The order of the low levels of He₄⁶⁺ (regular tetrahedron, R = 2 bohr)

Two electrons move in the continuum around fixed nuclei: He(1), He(2), He(3) and He(4) form a regular tetrahedron of edge R, where R = 2. In atomic units Ĥ = h₁ + h₂ + 1/r₁₂, with h = −∇²/2 − 2/r_He(1) − 2/r_He(2) − 2/r_He(3) − 2/r_He(4). Energies omit the nuclear repulsion, 6·4/2 = 12. The point group is Td, with He(1) at (0.71, 0.71, 0.71), He(2) at (−0.71, −0.71, 0.71), He(3) at (0.71, −0.71, −0.71) and He(4) at (−0.71, 0.71, −0.71). Levels are numbered 1¹A₁, 2¹A₁, … in each sector. How much of their order can be proved?

Bounds are rounded outwards (lower ones down, upper ones up). Gaps come from the printed numbers.

The states of h below −1.58 are counted by the eigenvalues above 1 of its Birman–Schwinger kernel. Expanding that in 2024 Sturmians, with a bound on the rest, shows that eigenvalue number 27 is at most 0.966, so there are only 26: 4×a₁ + 5×t₂ + 2×e + t₁. Gaussian orbitals |i⟩ approximate those, and 2×a₁ + t₂ + e more allow for correlation. Bounds on their residuals prove h ≥ Σ eᵢ|i⟩⟨i| − 1.58(1 − P), where P projects on all 33. These are the main ones used below, with their radius about the centre of charge and their e:

orbital | √⟨r²⟩ | e
1a₁ | 1.19 | −5.612
1t₂ | 1.40 | −4.801
2t₂ | 1.76 | −3.070
2a₁ | 1.84 | −3.039
1e | 1.9 | −2.780
3a₁ | 2.2 | −2.391
3t₂ | 2.6 | −2.316

Without repulsion a configuration has its bare energy, the sum of its e. A state with an electron outside P is only known to lie above −5.612 − 1.58 = −7.192, a ceiling on every bound from these orbitals. Bazley's projection restores part of the repulsion: by Cauchy–Schwarz, 1/r₁₂ is at least the operator that is (Q r₁₂ Q)⁻¹ on a set Q of configurations and 0 elsewhere, so that replacement lowers every level. Here Q holds all 1089 products, and the true Ĥ in the same space gives upper bounds (26 s). Each gap is relative to the level's distance below the one-electron ion at −5.611.

level | leading configuration (uncertified) | its bare energy | lower | upper | gap
1¹A₁ | (1a₁)² 96% | −5.612 − 5.612 = −11.224 | −10.502 | −10.477 | 0.51%
1³T₂ | 1a₁ 1t₂ over 99% | −5.612 − 4.801 = −10.413 | −9.873 | −9.859 | 0.33%
1¹T₂ | 1a₁ 1t₂ 86% | −5.612 − 4.801 = −10.413 | −9.672 | −9.630 | 1.0%
1³T₁ | (1t₂)² over 99% | −4.801 − 4.801 = −9.602 | −9.093 | −9.076 | 0.49%
1¹E | (1t₂)² 99% | −4.801 − 4.801 = −9.602 | −9.088 | −9.072 | 0.46%
2¹T₂ | (1t₂)² 80% | −4.801 − 4.801 = −9.602 | −8.762 | −8.650 | 3.7%
2¹A₁ | (1t₂)² 91% | −4.801 − 4.801 = −9.602 | −8.654 | −8.527 | 4.4%
2³T₂ | 1a₁ 2t₂ 98% | −5.612 − 3.070 = −8.682 | −8.152 | −8.132 | 0.79%
1³A₁ | 1a₁ 2a₁ 97% | −5.612 − 3.039 = −8.651 | −8.131 | −8.108 | 0.92%
3¹T₂ | 1a₁ 2t₂ 90% | −5.612 − 3.070 = −8.682 | −8.088 | −8.040 | 2.0%
3¹A₁ | 1a₁ 2a₁ 89% | −5.612 − 3.039 = −8.651 | −8.022 | −7.974 | 2.0%
1³E | 1a₁ 1e 97% | −5.612 − 2.780 = −8.392 | −7.895 | −7.876 | 0.84%
2¹E | 1a₁ 1e 92% | −5.612 − 2.780 = −8.392 | −7.873 | −7.848 | 1.1%
2³A₁ | 1a₁ 3a₁ 67% | −5.612 − 2.391 = −8.003 | −7.569 | −7.550 | 0.98%
4¹A₁ | 1a₁ 3a₁ 68% | −5.612 − 2.391 = −8.003 | −7.550 | −7.522 | 1.5%
3³T₂ | 1a₁ 3t₂ 97% | −5.612 − 2.316 = −7.928 | −7.543 | −7.505 | 2.0%
4¹T₂ | 1a₁ 3t₂ 82% | −5.612 − 2.316 = −7.928 | −7.539 | −7.498 | 2.2%

The same calculation puts every other level at −7.402 or above, so exactly 4·1 + 2·2 + 6·3 + 1·6 + 4·9 = 68 states lie lower, counting each level's spin and spatial degeneracy. The proved order is 1¹A₁ < 1³T₂ < 1¹T₂ < {1³T₁, 1¹E} < {2¹T₂, 2¹A₁} < 2³T₂ < 1³A₁ < 3¹T₂ < 3¹A₁ < 1³E < 2¹E < {2³A₁, 4¹A₁, 3³T₂, 4¹T₂}, with chains of overlapping enclosures in braces. Within braces, 2³A₁ lies below 3³T₂ and 4¹T₂. Repulsion puts 1³A₁ below 3¹T₂, although 1a₁ 2a₁ starts 0.031 above 1a₁ 2t₂.

Separate Temple–Lehmann bounds with correlated Gaussians narrow 1¹A₁ to [−10.4804007, −10.4803295], 1³T₂ to [−9.8607352, −9.8606984], 1¹T₂ to [−9.636477, −9.636332], 2¹T₂ to [−8.6707, −8.6692] and 3¹T₂ to [−8.0546, −8.0501]. That sharpens the order to 1¹A₁ < 1³T₂ < 1¹T₂ < {1³T₁, 1¹E} < 2¹T₂ < 2¹A₁ < 2³T₂ < 1³A₁ < 3¹T₂ < 3¹A₁ < 1³E < 2¹E < {2³A₁, 4¹A₁, 3³T₂, 4¹T₂}. Within braces, 2³A₁ lies below 3³T₂ and 4¹T₂.

Where one configuration makes up at least half of both a triplet and a singlet of the same symmetry, the best of these enclosures test Hund's rule. The means are those of the pure configuration in each spin:

configuration | levels | ⟨r₁₂⟩ | ⟨1/r₁₂⟩ | singlet − triplet | lower level
1a₁ 1t₂ | 1³T₂, 1¹T₂ | 1.97, 1.44 | 0.562, 0.948 | [0.2242214, 0.2244032] | triplet
1a₁ 2t₂ | 2³T₂, 3¹T₂ | 2.02, 1.94 | 0.571, 0.671 | [0.0774, 0.1019] | triplet
1a₁ 2a₁ | 1³A₁, 3¹A₁ | 2.06, 1.95 | 0.571, 0.754 | [0.086, 0.157] | triplet
1a₁ 1e | 1³E, 2¹E | 2.14, 2.11 | 0.540, 0.604 | [0.003, 0.047] | triplet
1a₁ 3a₁ | 2³A₁, 4¹A₁ | 2.33, 2.32 | 0.510, 0.570 | [0.000, 0.047] | undecided
1a₁ 3t₂ | 3³T₂, 4¹T₂ | 2.73, 2.71 | 0.432, 0.477 | [−0.034, 0.045] | undecided